A sum of squares for a Heisenberg magnet on a graph of eight sites and nine bonds

Site i has spin sᵢ and spin vector Sᵢ (ħ = 1). Enclose the lowest eigenvalue E₀ of
  (a) H = 2S₁·S₂ + 4S₂·S₃ + 4S₂·S₄ + 3S₃·S₄ + 2S₃·S₅ + 3S₃·S₆ + 3S₄·S₆ + 2S₄·S₇ + 3S₆·S₈, with all spins 1/2
  (b) H = 3S₁·S₂ + 3S₂·S₃ + 3S₂·S₄ + S₃·S₄ + 2S₃·S₅ + 2S₃·S₆ + 2S₄·S₆ + 2S₄·S₇ + S₆·S₈, with all spins 1/2

Bounds are rounded outwards (lower ones down, upper ones up). Percentages come from the rounded numbers as printed.

(a) The aim is to write the energy as a constant plus squares A†A, whose means cannot be negative. Write [i j] for 4Sᵢ·Sⱼ. For spins ½, [i j]² = 3 − 2[i j] and [i j][j k] + [j k][i j] = 2[i k]. H is unchanged by the site permutation (3 4)(5 7). Average the ground state over the group that this generates, and write ≃ between operators that then have equal means. Let K = 4H ≃ 2[1 2] + 8[2 3] + 3[3 4] + 4[3 5] + 6[3 6] + 3[6 8], and take
  A₁ = 10 + 2[1 2] + 2[2 3] + 2[2 4] − [2 5]
    A₁² = 139 + 32[1 2] + 32[2 3] + 32[2 4] − 22[2 5] + 8[1 3] + 8[1 4] − 4[1 5] + 8[3 4] − 4[3 5] − 4[4 5] ≃ 139 + 32[1 2] + 64[2 3] − 22[2 5] + 16[1 3] − 4[1 5] + 8[3 4] − 4[3 5] − 4[3 7]
  A₂ = 9 + 2[2 4] + [3 4] + [4 6] + 2[4 7]
    A₂² = 111 + 28[2 4] + 16[3 4] + 16[4 6] + 28[4 7] + 4[2 3] + 4[2 6] + 8[2 7] + 2[3 6] + 4[3 7] + 4[6 7] ≃ 111 + 32[2 3] + 16[3 4] + 18[3 6] + 28[3 5] + 4[2 6] + 8[2 5] + 4[3 7] + 4[5 6]
  A₃ = 7 + [3 6] + [4 6] + 2[6 8]
    A₃² = 67 + 12[3 6] + 12[4 6] + 20[6 8] + 2[3 4] + 4[3 8] + 4[4 8] ≃ 67 + 24[3 6] + 20[6 8] + 2[3 4] + 8[3 8]
  A₄ = [1 3] + [3 7]
    A₄² = 6 − 2[1 3] + 2[1 7] − 2[3 7] ≃ 6 − 2[1 3] + 2[1 5] − 2[3 7]
Let W = 4A₁² + 12A₂² + 11A₃² + 8A₄², and compare it with the energy term by term:
operator | coefficient in W | in 80K
[1 2] | 4·32 = 128 | 160
[2 3] | 4·64 + 12·32 = 640 | 640
[3 4] | 4·8 + 12·16 + 11·2 = 246 | 240
[3 5] | 4·(−4) + 12·28 = 320 | 320
[3 6] | 12·18 + 11·24 = 480 | 480
[6 8] | 11·20 = 220 | 240
[2 5] | 4·(−22) + 12·8 = 8 | 0
[1 3] | 4·16 + 8·(−2) = 48 | 0
[1 5] | 4·(−4) + 8·2 = 0 | 0
[3 7] | 4·(−4) + 12·4 + 8·(−2) = 16 | 0
[2 6] | 12·4 = 48 | 0
[5 6] | 12·4 = 48 | 0
[3 8] | 11·8 = 88 | 0
1 | 4·139 + 12·111 + 11·67 + 8·6 = 2673 | 0
So 80K ≃ W − 2673 + 32[1 2] − 6[3 4] + 20[6 8] − 8[2 5] − 48[1 3] − 16[3 7] − 48[2 6] − 48[5 6] − 88[3 8]. As ⟨W⟩ ≥ 0 and each bracket is −3 or 1, 4E₀ ≥ (−2673 − 96 − 6 − 60 − 8 − 48 − 16 − 48 − 48 − 88)/80 = −38.6375.

For an upper bound, take −3a + 3b + 3c − 2d, where a = (1,2)(3,5)(4,7)(6,8), b = (1,5)(2,3)(4,7)(6,8), c = (1,7)(2,4)(3,5)(6,8), d = (1,2)(3,5)(4,6)(7,8) are products of singlets (↑↓ − ↓↑)/√2. Between two of them, Sᵢ·Sⱼ is −3/4 or 3/4 times the overlap if their bonds link i to j in an odd or even number of steps, and otherwise 0. So
  ⟨a|H|a⟩ = (3/4)(−2 − 2 − 2 − 3) = −27/4
  ⟨a|b⟩ = −1/2, ⟨a|H|b⟩ = (−3/8)(−2 − 4 − 2 − 2 − 3) = 39/8
  ⟨a|c⟩ = −1/2, ⟨a|H|c⟩ = (−3/8)(−2 − 4 − 2 − 2 − 3) = 39/8
  ⟨a|d⟩ = 1/2, ⟨a|H|d⟩ = (3/8)(−2 − 2 − 3 − 2 − 3) = −9/2
  ⟨b|H|b⟩ = (3/4)(−4 − 2 − 3) = −27/4
  ⟨b|c⟩ = 1/4, ⟨b|H|c⟩ = (3/16)(−2 − 4 − 4 + 3 − 2 − 2 − 3) = −21/8
  ⟨b|d⟩ = −1/4, ⟨b|H|d⟩ = (−3/16)(−2 − 4 − 2 − 3 − 2 − 3) = 3
  ⟨c|H|c⟩ = (3/4)(−4 − 2 − 3) = −27/4
  ⟨c|d⟩ = −1/4, ⟨c|H|d⟩ = (−3/16)(−2 − 4 − 2 − 3 − 2 − 3) = 3
  ⟨d|H|d⟩ = (3/4)(−2 − 2 − 3) = −21/4
and ⟨H⟩ = [9·(−27/4) − 18·(39/8) − 18·(39/8) + 12·(−9/2) + 9·(−27/4) + 18·(−21/8) − 12·3 + 9·(−27/4) − 12·3 + 4·(−21/4)]/[9 − 18·(−1/2) − 18·(−1/2) + 12·(1/2) + 9 + 18·(1/4) − 12·(−1/4) + 9 − 12·(−1/4) + 4] = −1104/131 ≤ −8.4274.

Hence −9.6594 ≤ E₀ ≤ −8.4274, a gap of 15% of the trial energy's depth below the spectrum's mean (at 0). Numerically (uncertified) E₀ ≈ −8.9379, so the lower bound has 59% of the slack.

(b) Average as before. Let K = 4H ≃ 3[1 2] + 6[2 3] + [3 4] + 4[3 5] + 4[3 6] + [6 8], and take
  A₁ = 15 + 2[2 3] + [3 4] + 4[3 5] + 3[3 6]
    A₁² = 315 + 52[2 3] + 28[3 4] + 88[3 5] + 72[3 6] + 4[2 4] + 16[2 5] + 12[2 6] + 8[4 5] + 6[4 6] + 24[5 6] ≃ 315 + 56[2 3] + 28[3 4] + 88[3 5] + 78[3 6] + 16[2 5] + 12[2 6] + 8[3 7] + 24[5 6]
  A₂ = 4[3 4] + 2[4 5] + 3[4 6] + 4[4 8]
    A₂² = 135 − 32[3 4] + 16[3 5] + 24[3 6] + 32[3 8] − 8[4 5] + 12[5 6] + 16[5 8] − 18[4 6] + 24[6 8] − 32[4 8] ≃ 135 − 32[3 4] + 16[3 5] + 6[3 6] − 8[3 7] + 12[5 6] + 16[5 8] + 24[6 8]
  A₃ = 4 + [4 6] − [5 6] + [6 8]
    A₃² = 25 + 6[4 6] − 10[5 6] + 6[6 8] − 2[4 5] + 2[4 8] − 2[5 8] ≃ 25 + 6[3 6] − 10[5 6] + 6[6 8] − 2[3 7] + 2[3 8] − 2[5 8]
  A₄ = 7 + 2[1 2] + [2 3] + [2 4]
    A₄² = 67 + 20[1 2] + 12[2 3] + 12[2 4] + 4[1 3] + 4[1 4] + 2[3 4] ≃ 67 + 20[1 2] + 24[2 3] + 8[1 3] + 2[3 4]
Let W = 3A₁² + A₂² + 8A₃² + 11A₄²:
operator | in W | in 72K
[1 2] | 11·20 = 220 | 216
[2 3] | 3·56 + 11·24 = 432 | 432
[3 4] | 3·28 − 32 + 11·2 = 74 | 72
[3 5] | 3·88 + 16 = 280 | 288
[3 6] | 3·78 + 6 + 8·6 = 288 | 288
[6 8] | 24 + 8·6 = 72 | 72
[2 5] | 3·16 = 48 | 0
[2 6] | 3·12 = 36 | 0
[3 7] | 3·8 − 8 + 8·(−2) = 0 | 0
[5 6] | 3·24 + 12 + 8·(−10) = 4 | 0
[5 8] | 16 + 8·(−2) = 0 | 0
[3 8] | 8·2 = 16 | 0
[1 3] | 11·8 = 88 | 0
1 | 3·315 + 135 + 8·25 + 11·67 = 2017 | 0
So 72K ≃ W − 2017 − 4[1 2] − 2[3 4] + 8[3 5] − 48[2 5] − 36[2 6] − 4[5 6] − 16[3 8] − 88[1 3]. Thus 4E₀ ≥ (−2017 − 4 − 2 − 24 − 48 − 36 − 4 − 16 − 88)/72 = −2239/72 ≥ −31.0973.

For an upper bound, take 2a + 3b − 2c − 2d, where a = (1,2)(3,5)(4,6)(7,8), b = (1,2)(3,5)(4,7)(6,8), c = (1,5)(2,3)(4,7)(6,8), d = (1,7)(2,4)(3,5)(6,8). So
  ⟨a|H|a⟩ = (3/4)(−3 − 2 − 2) = −21/4
  ⟨a|b⟩ = 1/2, ⟨a|H|b⟩ = (3/8)(−3 − 2 − 2 − 2 − 1) = −15/4
  ⟨a|c⟩ = −1/4, ⟨a|H|c⟩ = (−3/16)(−3 − 3 − 2 − 2 − 2 − 1) = 39/16
  ⟨a|d⟩ = −1/4, ⟨a|H|d⟩ = (−3/16)(−3 − 3 − 2 − 2 − 2 − 1) = 39/16
  ⟨b|H|b⟩ = (3/4)(−3 − 2 − 2 − 1) = −6
  ⟨b|c⟩ = −1/2, ⟨b|H|c⟩ = (−3/8)(−3 − 3 − 2 − 2 − 1) = 33/8
  ⟨b|d⟩ = −1/2, ⟨b|H|d⟩ = (−3/8)(−3 − 3 − 2 − 2 − 1) = 33/8
  ⟨c|H|c⟩ = (3/4)(−3 − 2 − 1) = −9/2
  ⟨c|d⟩ = 1/4, ⟨c|H|d⟩ = (3/16)(−3 − 3 − 3 + 1 − 2 − 2 − 1) = −39/16
  ⟨d|H|d⟩ = (3/4)(−3 − 2 − 1) = −9/2
and ⟨H⟩ = [4·(−21/4) + 12·(−15/4) − 8·(39/16) − 8·(39/16) + 9·(−6) − 12·(33/8) − 12·(33/8) + 4·(−9/2) + 8·(−39/16) + 4·(−9/2)]/[4 + 12·(1/2) − 8·(−1/4) − 8·(−1/4) + 9 − 12·(−1/2) − 12·(−1/2) + 4 + 8·(1/4) + 4] = −209/30 ≤ −6.9666.

Hence −7.7744 ≤ E₀ ≤ −6.9666, a gap of 12% of the trial energy's depth below the spectrum's mean (at 0). Numerically E₀ ≈ −7.3498, so the lower bound has 53% of the slack.